Limits on short-range order in an alloy on the checkerboard lattice

The infinite checkerboard lattice consists of the integer points (x, y) with x + y odd, with metric R² = x² + y². Only symmetries that also keep the grid of points with x and y both even count. A fraction θ of the sites hold solute atoms (n = 1), and the rest host atoms (n = 0). Each symmetry class of pairs has a mean P = ⟨nᵢnⱼ⟩ and a Warren–Cowley parameter α = (P − θ²)/(θ − θ²).

class | R² | example | pairs per site
1 | 2 | (1,0) to (0,1) | 2
2 | 4 | (−1,0) to (1,0) | 1
3 | 8 | (−1,0) to (1,2) | 2
4 | 10 | (3,0) to (0,1) | 4

Bound α₄ from both sides, over all arrangements with (θ, α₁, α₂, α₃) = (1/2, 0.6, 0.3, 0.7), (1/2, −0.35, 0.15, 0.2), (1/6, −0.15, 0.3, 0.75), (1/6, 0.15, −0.2, −0.1), (1/2, −0.9, 0.8, 0.8), (1/4, 0.05, 0.8, 0.05), (1/4, −0.3, 0, −0.25), (2/5, −0.6, 0.6, 0.2) or (2/5, −0.5, 0.25, 0.3).

An inequality that holds in every state of a small cluster can be averaged over all the cluster's symmetry images. That makes it a linear constraint on the moments (θ, P₁, P₂, P₃, P₄) in any configuration, periodic or not. Below, a, b, c, … are the values on a cluster's sites, in order, and brackets give the classes of their pairs. Coexisting domains of periodic structures attain any weighted mean of their moments.

For (1/2, 0.6, 0.3, 0.7), P = (1 + α)/4.
Trivially P₁ ≥ 0, so α₁ ≥ −1. Let I be solute atoms only where x ≡ 1 mod 2 (2-site cell), with moments (1/2, 0, 1/2, 1/2, 0). Pure I attains it.
On the pair a (1,0), b (0,1) [in class 1], L₁ = ⟨b(1−a)⟩ = θ − P₁ ≥ 0.
P₁ = θ − L₁ ≤ 1/2, so α₁ ≤ 1. Let II be the pure host, with moments (0, 0, 0, 0, 0). Let III be the pure solute, with moments (1, 1, 1, 1, 1). The mixture (1/2) II + (1/2) III attains it.

Now fix α₁ = 0.6, so that P₁ = 2/5.
On the right triangle a (−1,0), b (1,0), c (0,1) [ac, bc in class 1; ab in 2], the integer N = a+b−c has ⟨N⟩ = θ and ⟨N²⟩ = 3θ − 4P₁ + 2P₂, so N(N−1) ≥ 0 gives L₂ = θ − 2P₁ + P₂ ≥ 0.
P₂ = 2P₁ + L₂ − θ ≥ 3/10, so α₂ ≥ 1/5. Let IV be solute atoms only where x + y ≡ 1 mod 4 (4-site √2×√2 cell), with moments (1/2, 1/4, 0, 1/2, 1/4). The mixture (3/10) II + (2/5) IV + (3/10) III attains it.
On (−1,0), (1,0) [in class 2], L₃ = ⟨b(1−a)⟩ = θ − P₂ ≥ 0.
P₂ = θ − L₃ ≤ 1/2, so α₂ ≤ 1. The mixture (2/5) II + (1/5) I + (2/5) III attains it.

Now fix α₂ = 0.3, so that P₁ = 2/5 and P₂ = 13/40.
On (0,−1), (1,0), (2,1) [ab, bc in 1; ac in 3], (a−b+c)(a−b+c−1) ≥ 0 gives L₄ = θ − 2P₁ + P₃ ≥ 0.
P₃ = 2P₁ + L₄ − θ ≥ 3/10, so α₃ ≥ 1/5. Let V be solute atoms only where 5x − y ≡ 1, 3, 7, 21 mod 24 (24-site cell), with moments (1/3, 1/6, 1/12, 0, 1/24). Let VI be solute atoms only at (1,0), (0,1), (2,1), (1,2), with periods (4,0), (0,4) (8-site 2×2 cell), with moments (1/2, 1/4, 0, 0, 1/4). The mixture (1/5) II + (3/10) V + (1/5) VI + (3/10) III attains it.
On (−1,0), (1,2) [in class 3], L₅ = ⟨a(1−b)⟩ = θ − P₃ ≥ 0.
P₃ = θ − L₅ ≤ 1/2, so α₃ ≤ 1. The mixture (5/16) II + (1/40) I + (7/20) IV + (5/16) III attains it.

Now fix α₃ = 0.7, so that P₁ = 2/5, P₂ = 13/40 and P₃ = 17/40.
On (−2,−1), (1,0), (0,1) [bc in 1; ac in 3; ab in 4], (a+b−c)(a+b−c−1) ≥ 0 gives L₆ = θ − P₁ − P₃ + P₄ ≥ 0.
P₄ = P₁ + P₃ + L₆ − θ ≥ 13/40, so α₄ ≥ 3/10. Let VII be solute atoms only where x − y ≡ 1, 3 mod 8 (8-site cell), with moments (1/2, 3/8, 1/4, 1/4, 1/8). The mixture (19/80) II + (1/40) I + (1/5) IV + (3/10) VII + (19/80) III attains it.
On (0,−1), (3,0), (0,1) [ac in 2; ab, bc in 4], (a−b+c)(a−b+c−1) ≥ 0 gives L₇ = θ + P₂ − 2P₄ ≥ 0.
P₄ = (θ + P₂ − L₇)/2 ≤ 33/80, so α₄ ≤ 13/20. Let VIII be solute atoms only at (3,0), (−2,1), (0,1), (3,2), with periods (4,4), (4,−4) (16-site 2√2×2√2 cell), with moments (1/4, 0, 0, 0, 1/8). The mixture (11/40) II + (1/10) VIII + (1/10) VI + (1/5) IV + (13/40) III attains it. These bounds on α₄ span 18% of a lone pair's range, −1 to 1. They rule out α₄ = 0.

For (1/2, −0.35, 0.15, 0.2), P = (1 + α)/4, so P₁ = 13/80, P₂ = 23/80 and P₃ = 3/10.
On the sites of L₇, (a+b+c−1)(a+b+c−2) ≥ 0 gives L₈ = 1 − 3θ + P₂ + 2P₄ ≥ 0.
P₄ = (3θ + L₈ − 1 − P₂)/2 ≥ 17/160, so α₄ ≥ −23/40. The mixture (37/80) I + (23/80) VI + (1/40) IV + (9/40) VII attains it.
On the sites of L₆, (b+c−a)(b+c−a−1) ≥ 0 gives L₉ = θ + P₁ − P₃ − P₄ ≥ 0.
P₄ = θ + P₁ − P₃ − L₉ ≤ 29/80, so α₄ ≤ 9/20. Let IX be solute atoms only where 3x + y ≡ 1, 3 mod 8 (8-site cell), with moments (1/2, 1/8, 1/4, 1/4, 3/8). The mixture (9/160) II + (1/16) I + (4/5) IX + (1/40) IV + (9/160) III attains it. These bounds on α₄ span 51% of a lone pair's range, −1 to 1.

For (1/6, −0.15, 0.3, 0.75), P = (1 + 5α)/36, so P₁ = 1/144, P₂ = 5/72 and P₃ = 19/144.
Trivially P₄ ≥ 0, so α₄ ≥ −1/5. Let X be solute atoms only where y ≡ 1 mod 4 (4-site cell), with moments (1/4, 0, 0, 0, 0). Let XI be solute atoms only at (1,0), with periods (2,2), (2,−2) (4-site √2×√2 cell), with moments (1/4, 0, 0, 1/4, 0). Let XII be solute atoms only at (1,0), (0,1), (2,1), (1,2), with periods (4,4), (4,−4) (16-site 2√2×2√2 cell), with moments (1/4, 1/8, 0, 0, 0). The mixture (17/36) II + (1/12) X + (1/4) XI + (1/18) XII + (5/36) I attains it.
P₄ = θ + P₁ − P₃ − L₉ ≤ 1/24, so α₄ ≤ 1/10. Let XIII be solute atoms only where 3x + y ≡ 1 mod 8 (8-site cell), with moments (1/4, 0, 0, 1/8, 1/8). The mixture (1/2) II + (1/6) XIII + (1/6) XI + (1/9) I + (1/18) IX attains it. These bounds on α₄ span 25% of a lone pair's range, −1/5 to 1.

For (1/6, 0.15, −0.2, −0.1), P = (1 + 5α)/36, so P₁ = 7/144, P₂ = 0 and P₃ = 1/72.
Trivially P₄ ≥ 0, so α₄ ≥ −1/5. The mixture (1/3) II + (2/9) X + (1/18) XI + (7/18) XII attains it.
P₄ = (θ + P₂ − L₇)/2 ≤ 1/12, so α₄ ≤ 2/5. The mixture (19/36) II + (5/18) VIII + (1/6) VI + (1/36) IV attains it. These bounds on α₄ span 50% of a lone pair's range, −1/5 to 1.

For (1/2, −0.9, 0.8, 0.8), P = (1 + α)/4, so P₁ = 1/40, P₂ = 9/20 and P₃ = 9/20.
P₄ = (3θ + L₈ − 1 − P₂)/2 ≥ 1/40, so α₄ ≥ −9/10. The mixture (9/10) I + (1/10) VI attains it.
P₄ = θ + P₁ − P₃ − L₉ ≤ 3/40, so α₄ ≤ −7/10. The mixture (4/5) I + (1/5) IX attains it. These bounds on α₄ span 10% of a lone pair's range, −1 to 1. They rule out α₄ = 0.

For (1/4, 0.05, 0.8, 0.05), P = (1 + 3α)/16, so P₁ = 23/320, P₂ = 17/80 and P₃ = 23/320.
On (1,0), (3,0), (0,1) [ac in 1; ab in 2; bc in 4], (b+c−a)(b+c−a−1) ≥ 0 gives L₁₀ = θ − P₁ − P₂ + P₄ ≥ 0.
P₄ = P₁ + P₂ + L₁₀ − θ ≥ 11/320, so α₄ ≥ −3/20. Let XIV be solute atoms only where y ≡ 0 mod 4 (4-site cell), with moments (1/4, 0, 1/4, 0, 0). Let XV be solute atoms only at (1,0), (3,0), (0,1), (0,3), with periods (4,0), (0,4) (8-site 2×2 cell), with moments (1/2, 1/4, 1/2, 0, 1/4). The mixture (9/32) II + (7/16) XIV + (11/160) I + (1/16) XV + (3/20) VII attains it.
On the sites of L₁₀, (a−b+c)(a−b+c−1) ≥ 0 gives L₁₁ = θ + P₁ − P₂ − P₄ ≥ 0.
P₄ = θ + P₁ − P₂ − L₁₁ ≤ 7/64, so α₄ ≤ 1/4. Let XVI be solute atoms only where y ≡ 0 mod 3 (6-site cell), with moments (1/3, 0, 1/6, 0, 1/6). The mixture (149/320) II + (33/320) XVI + (33/320) I + (13/160) IX + (79/320) XV attains it. These bounds on α₄ span 30% of a lone pair's range, −1/3 to 1.

For (1/4, −0.3, 0, −0.25), P = (1 + 3α)/16, so P₁ = 1/160, P₂ = 1/16 and P₃ = 1/64.
Trivially P₄ ≥ 0, so α₄ ≥ −1/3. The mixture (1/32) II + (7/10) X + (3/16) XIV + (1/20) XII + (1/32) I attains it.
On a (0,−1), b (1,0), c (3,0), d (0,1) [ab, bd in 1; ad, bc in 2; ac, cd in 4], N = a+b−c+d has ⟨N⟩ = 2θ and ⟨N²⟩ = 4θ + 4P₁ − 4P₄, so N(N−1) ≥ 0 gives L₁₂ = θ + 2P₁ − 2P₄ ≥ 0.
P₄ = (θ + 2P₁ − L₁₂)/2 ≤ 21/160, so α₄ ≤ 11/30. The mixture (3/20) II + (19/40) VIII + (1/40) XIII + (3/10) XVI + (1/20) IX attains it. These bounds on α₄ span 53% of a lone pair's range, −1/3 to 1.

For (2/5, −0.6, 0.6, 0.2), P = (4 + 6α)/25, so P₁ = 2/125, P₂ = 38/125 and P₃ = 26/125.
On a (2,−1), b (−1,0), c (0,1), d (1,2) [bc, cd in 1; ac, bd in 3; ab, ad in 4], N = a+b+c+d has ⟨N⟩ = 4θ and ⟨N²⟩ = 4θ + 4P₁ + 4P₃ + 4P₄, so (N−1)(N−2) ≥ 0 gives L₁₃ = 1 − 4θ + 2P₁ + 2P₃ + 2P₄ ≥ 0.
P₄ = (4θ + L₁₃ − 1 − 2P₁ − 2P₃)/2 ≥ 19/250, so α₄ ≥ −7/20. The mixture (2/125) X + (18/125) XIV + (9/25) XVI + (52/125) I + (8/125) VI attains it.
P₄ = θ + P₁ − P₂ − L₁₁ ≤ 14/125, so α₄ ≤ −1/5. The mixture (3/125) II + (72/125) XVI + (48/125) I + (2/125) III attains it. These bounds on α₄ span 9.0% of a lone pair's range, −2/3 to 1. They rule out α₄ = 0.

For (2/5, −0.5, 0.25, 0.3), P = (4 + 6α)/25, so P₁ = 1/25, P₂ = 11/50 and P₃ = 29/125.
On the sites of L₁₂, N = a+b+c+d has ⟨N⟩ = 4θ and ⟨N²⟩ = 4θ + 4P₁ + 4P₂ + 4P₄, so (N−1)(N−2) ≥ 0 gives L₁₄ = 1 − 4θ + 2P₁ + 2P₂ + 2P₄ ≥ 0.
P₄ = (4θ + L₁₄ − 1 − 2P₁ − 2P₂)/2 ≥ 1/25, so α₄ ≥ −1/2. The mixture (44/125) X + (6/125) XI + (11/25) I + (4/25) VI attains it.
On a (0,−1), b (1,0), c (3,0), d (0,1), e (2,1), f (1,2), add these lines, whose means follow the arrows:
  a + c → 2θ
  ab + bd + ce + df + ef → 5P₁
  −bc → −P₂
  −ae → −P₃
  −(ac + af + cd) → −3P₄
Over 2⁶ states the least sum is 0, so L₁₅ = 2θ + 5P₁ − P₂ − P₃ − 3P₄ ≥ 0.
P₄ = (2θ + 5P₁ − P₂ − P₃ − L₁₅)/3 ≤ 137/750, so α₄ ≤ 17/180. The mixture (112/375) XIII + (19/125) XVI + (86/375) I + (8/25) IX attains it. These bounds on α₄ span 36% of a lone pair's range, −2/3 to 1.

The searches whose results were kept took 0.3 s, with candidate clusters and inequalities already listed.